Heat-bath dynamics of the paths of a 3-state Markov chain

A doubly infinite sequence of the letters a, b, c is a stationary Markov chain, whose transition matrix is [[3,1,0], [1,0,3], [1,2,1]]/4. At rate 1 each site is redrawn given all the others. Bound the generator's gap Δ in equilibrium.

All bounds are rounded outwards (lower ones down, upper ones up). The percentage width comes from the printed bounds, as does the percentage after “at least”, which is rounded down.

Minus the generator is H = Σhᵢ, with projectors hᵢ = 1 − (conditional average over site i). In each context, with a dot for that site, the odds of a:b:c are
9:1:0 in a·a
1:0:1 in b·a
1:0:6 in b·b
3:2:1 in c·a
1:0:2 in c·b
0:6:1 in c·c
Elsewhere its value is forced.
The moves connect all fillings of 4 or more sites, so only constants are invariant.

Path coupling gives Δ ≥ κ if a one-site difference between two copies always heals faster, by κ, than it spreads. The same update rule extends to forbidden configurations, so the copies may pass through those. The difference heals at rate 1, and spreads at the total variation by which it shifts a neighbour's law. When the site beyond is a, b, c, that is:
difference | left | right | worst total
a/b | 1/10, 5/14, 1/2 | 1/2, 6/7, 1 | 3/2
a/c | 9/10, 1/2, 11/21 | 2/5, 2/3, 1/7 | 47/30
b/c | 1, 1/7, 6/7 | 1/3, 4/21, 6/7 | 13/7
So κ = 1 − 13/7 = −6/7, which fails.

On 2 free sites (in parentheses) between fixed ones, the slowest blocks of H are
a(aa,ab,ba,bc)a: [[2,−1,−1,0], [−9,9,0,0], [−9,0,14,−5], [0,0,−5,5]]/10, characteristic polynomial x(x − 1)(50x² − 100x + 27), eigenvalues 0, (10 − √46)/10, 1, (10 + √46)/10
a(aa,ba,bc)b: [[7,−7,0], [−63,123,−60], [0,−10,10]]/70, characteristic polynomial x(35x² − 70x + 8), eigenvalues 0, (35 − 3√105)/35, (35 + 3√105)/35
b(aa,ca,cc)b: [[3,−3,0], [−3,7,−4], [0,−2,2]]/6, characteristic polynomial x(3x² − 6x + 2), eigenvalues 0, (3 − √3)/3, (3 + √3)/3
c(aa,ba,bc,ca,cc)b: [[21,−14,0,−7,0], [−21,64,−36,−7,0], [0,−6,12,0,−6], [−21,−14,0,63,−28], [0,0,−36,−14,50]]/42, characteristic polynomial x(x − 1)(x − 2)(441x² − 882x + 250), eigenvalues 0, (21 − √191)/21, 1, (21 + √191)/21, 2
c(ab,bc,cb,cc)c: [[14,0,−14,0], [0,3,0,−3], [−7,0,10,−3], [0,−18,−18,36]]/21, characteristic polynomial x(x − 1)(147x² − 294x + 32), eigenvalues 0, (21 − √345)/21, 1, (21 + √345)/21

The transfer matrix on a, b, c is [[3,1,0], [1,0,3], [1,2,1]]/4. From (2x + 1)(2x − 1)(x − 1) = 0 its top eigenvalue is 1, with left vector (2, 1, 1) and right (1, 1, 1). So P(aa) = 3/8, P(ab) = 1/8, P(ba) = 1/16, P(bc) = 3/16, P(ca) = 1/16, P(cb) = 1/8, P(cc) = 1/16.

Upper bounds. A test function Σₓe^(ikx)uₓ gives Δ ≤ f/S, its Dirichlet form over its variance, per site. Below, [w] is 1 where the string w occurs and 0 elsewhere. For u = [b] − [c] at k = π, f sums probability × rate × |change|² over one direction of each move that contributes: (c→a)a 1/16 × 1/2 × 1; a(b→a)a 1/32 × 9/10 × 1; b(c→a)b 3/32 × 1/7 × 1; c(b→a)a 1/32 × 1/2 × 1; c(c→a)b 1/32 × 1/3 × 1; c(c→b)a 1/64 × 1/3 × 4; c(c→b)c 1/64 × 6/7 × 4. S is the Fourier sum of the covariances at all distances. The best few distinct bounds from each length of string, with k the best multiple of π/2 or π/3 for each u:
u | mean | covariance at distance 0, 1, … | k | S | f | Δ ≤
[a] | 1/2 | 1/4, 1/8, 1/16 | 0 | 3/4 | 83/840 | 83/630
[b] | 1/4 | 3/16, −1/16, 3/64 | π | 23/48 | 419/6720 | 0.131
[a] − [c] | 1/4 | 11/16, 5/16, 11/64 | 0 | 95/48 | 633/2240 | 0.143
[b] − [c] | 0 | 1/2, −1/4, 1/8 | π | 3/2 | 97/560 | 97/840
[aa] | 3/8 | 15/64, 9/64, 9/128 | 0 | 51/64 | 51/320 | 1/5
[bc] | 3/16 | 39/256, −9/256, 9/256 | π | 87/256 | 45/896 | 30/203
[aaa] | 9/32 | 207/1024, 135/1024, 81/1024 | 0 | 801/1024 | 567/2560 | 126/445
[bcb] | 3/32 | 87/1024, −9/1024, 27/1024 | π | 201/1024 | 25/448 | 0.285
Optimizing u on 2, 3, 4, 5, 6 sites (4, 9, 20, 45, 101 parameters, 0.06 s) gives Δ ≤ 0.0842, 0.0676, 0.0659, 0.0655, 0.0654 at k = π.

Lower bounds. Let εₘ be the least nonzero level of m consecutive terms with the worst fixed boundary. Terms more than 1 apart commute, so their products are ≥ 0, and ‖h‖ ≤ 1. Squaring the block and adding its translates, as Knabe did, then gives Δ ≥ (mεₘ − 1)/(m − 1), which no length below makes positive. More flexibly, a semidefinite program makes Σᵢⱼhᵢhⱼ/(m − |i − j|) − γΣhᵢ/m + Y⊗1 − 1⊗Y ≥ 0 on the block, where Y acts on the excited states of m − 1 terms, within each class of strings that they connect. Over all translates Y cancels and only distant products are missing, so H² ≥ γH and Δ ≥ γ.
m | largest matrix | εₘ ≥ | that boundary | unknowns in Y | γ | seconds
2 | 7 | 0.1155 | c…c | 8 | fails (≈ −0.75) | 0.02
3 | 16 | 0.0666 | c…c | 62 | fails (≈ −0.010) | 0.03
4 | 36 | 0.0161 | a…c | 366 | 0.0502 | 0.1
5 | 81 | 0.0214 | a…c | 1983 | 0.0630 | 2
6 | 182 | 0.0261 | a…c | – | not run | 0.05
7 | 409 | 0.0279 | a…c | – | not run | 0.3

What mattered at m = 5. Each version of that inequality is limited by a worst block state (uncertified), whose products at distance 0, 1, … add up to about the best γ, in units of its energy. With Y = 0 it has 4, 18, 26, 34, 18% of its energy on successive terms, whereas Y forces equal shares.
version | % of its energy in the leading contexts | products by distance | γ
Y = 0 | c·c: 45, b·a: 22, c·b: 16, a·a: 13, the rest: 4 | 1.000, −1.255, 0.048, 0.001, 0.0003 | none
no products beyond distance 1 | c·c: 34, c·a: 21, b·a: 20, a·a: 14, the rest: 11 | 1.000, −1.031 | none
full | b·a: 28, a·a: 22, c·c: 19, c·a: 17, the rest: 14 | 1.0000, −0.9829, 0.0412, 0.0038, 0.0010 | 0.0630

So 0.0630 ≤ Δ ≤ 0.0654, a width of 3.7% of the upper bound. The level ε₇ ≤ 0.0280, with <1, 1, 4, 14, 23, 38, 20% of its energy on successive terms, lies at least 55% below Δ: the ends put it inside the bulk gap.